An exciton in a polarizable monolayer

The Rytova–Keldysh attraction with screening length r₀ = 25 is v = ∫₀^∞ e^(−t) dt/√(r² + 625t²). In excitonic units the relative motion in the continuum plane has H = −½∇² + V, with V = −v. Enclose E, the second level with angular momentum m = 2.

Bounds are rounded outwards (lower ones down, upper ones up), and coefficients so as to lower each tangent and raise the parabola. Gaps and percentages come from the printed numbers.

On radial functions, with measure r dr, H = −½(d²/dr² + (1/r)d/dr) + 2/r² + V. Near 0, v ≈ 0.04 ln(28.07/r) + 0.0016r, and far out v ≈ 1/r − 625/r³. Since V ≥ −1/r, the Coulomb level with one node, n = 7/2, gives E ≥ −1²/(2·3.5²) = −2/49. V is convex in 1/r, so it lies above its tangent at r = 23, −0.00965 − 0.5145/r. Hence E ≥ −0.00965 − 0.5145²/(2·3.5²) ≥ −0.02046. V is concave in r², so it lies below the parabola −0.03072 + 0.000006024r² that touches at r = 38. Its frequency is ω = √0.000012048, so E ≤ −0.03072 + 5ω ≤ −0.01336.

Some values, each from the unrounded v:
r | r·v | V | tangent | parabola
1 | 0.135 | −0.135 | −0.524 | −0.0307
3 | 0.281 | −0.0938 | −0.181 | −0.0307
8 | 0.485 | −0.0606 | −0.0740 | −0.0303
20 | 0.705 | −0.0352 | −0.0354 | −0.0283
30 | 0.793 | −0.0264 | −0.0268 | −0.0253
50 | 0.881 | −0.0176 | −0.0199 | −0.0157
80 | 0.937 | −0.0117 | −0.0161 | 0.00783
200 | 0.986 | −0.00493 | −0.0122 | 0.210

Temple's E ≥ ⟨H⟩ − variance/(ρ − ⟨H⟩) needs a floor ρ under all but two levels of m = 2. The tangent at r = 33, with n = 9/2, gives −0.00579 − 0.6204²/(2·4.5²) ≥ −0.0153. That is used as ρ.

Lehmann's and Ritz's bounds from r² (1 + αr)exp(−αr), with a geometric sequence of α chosen afresh in each row. The moments (uncertified) are Ritz's, and the variance is that of the mixture with the highest Temple bound. Gaps are relative to the binding at the best upper bound.
functions | first α | ratio | ⟨r⟩ | ⟨v⟩ | variance | lower | upper | gap/binding | seconds, given the α
2 | 0.15 | 1.2 | 33.8 | 0.0277 | 6.6e-7 | −0.01823 | −0.01797 | 0.014 | 0.01
3 | 0.15 | 1.3 | 33.7 | 0.0276 | 9.9e-8 | −0.018032 | −0.017994 | 0.0021 | 0.01
4 | 0.09 | 1.2 | 33.5 | 0.0275 | 1.7e-7 | −0.018053 | −0.017988 | 0.0036 | 0.01
6 | 0.09 | 1.3 | 33.1 | 0.0278 | 2.3e-9 | −0.01800439 | −0.01800358 | 4.5e-5 | 0.02
9 | 0.1 | 1.2 | 33.1 | 0.0278 | 9.0e-11 | −0.018003678 | −0.018003644 | 1.9e-6 | 0.02
13 | 0.1 | 1.2 | 33.1 | 0.0278 | 2.0e-12 | −0.01800364573 | −0.01800364498 | 4.2e-8 | 0.03

So −0.01800364573 ≤ E ≤ −0.01800364498. Half of the variance comes from r < 7.8 with two functions, and from r < 37 with 13. Relative to the binding energy, the earlier lower bounds fall short of the best upper one by 127% (Coulomb) and 14% (tangent). With reduced mass 0.2 and mean permittivity 1, the units are 0.265 nm and 5440 meV, and the binding is about 97.9 meV.

Varying r₀:
r₀ | tangent | parabola | lower | upper
8.75 | −0.03041 | −0.01752 | −0.026952 | −0.026951
17.5 | −0.02386 | −0.01497 | −0.020997 | −0.020996
25 | −0.02046 | −0.01336 | −0.018004 | −0.018003
35 | −0.01741 | −0.01178 | −0.015347 | −0.015346
70 | −0.01193 | −0.0086 | −0.010605 | −0.010604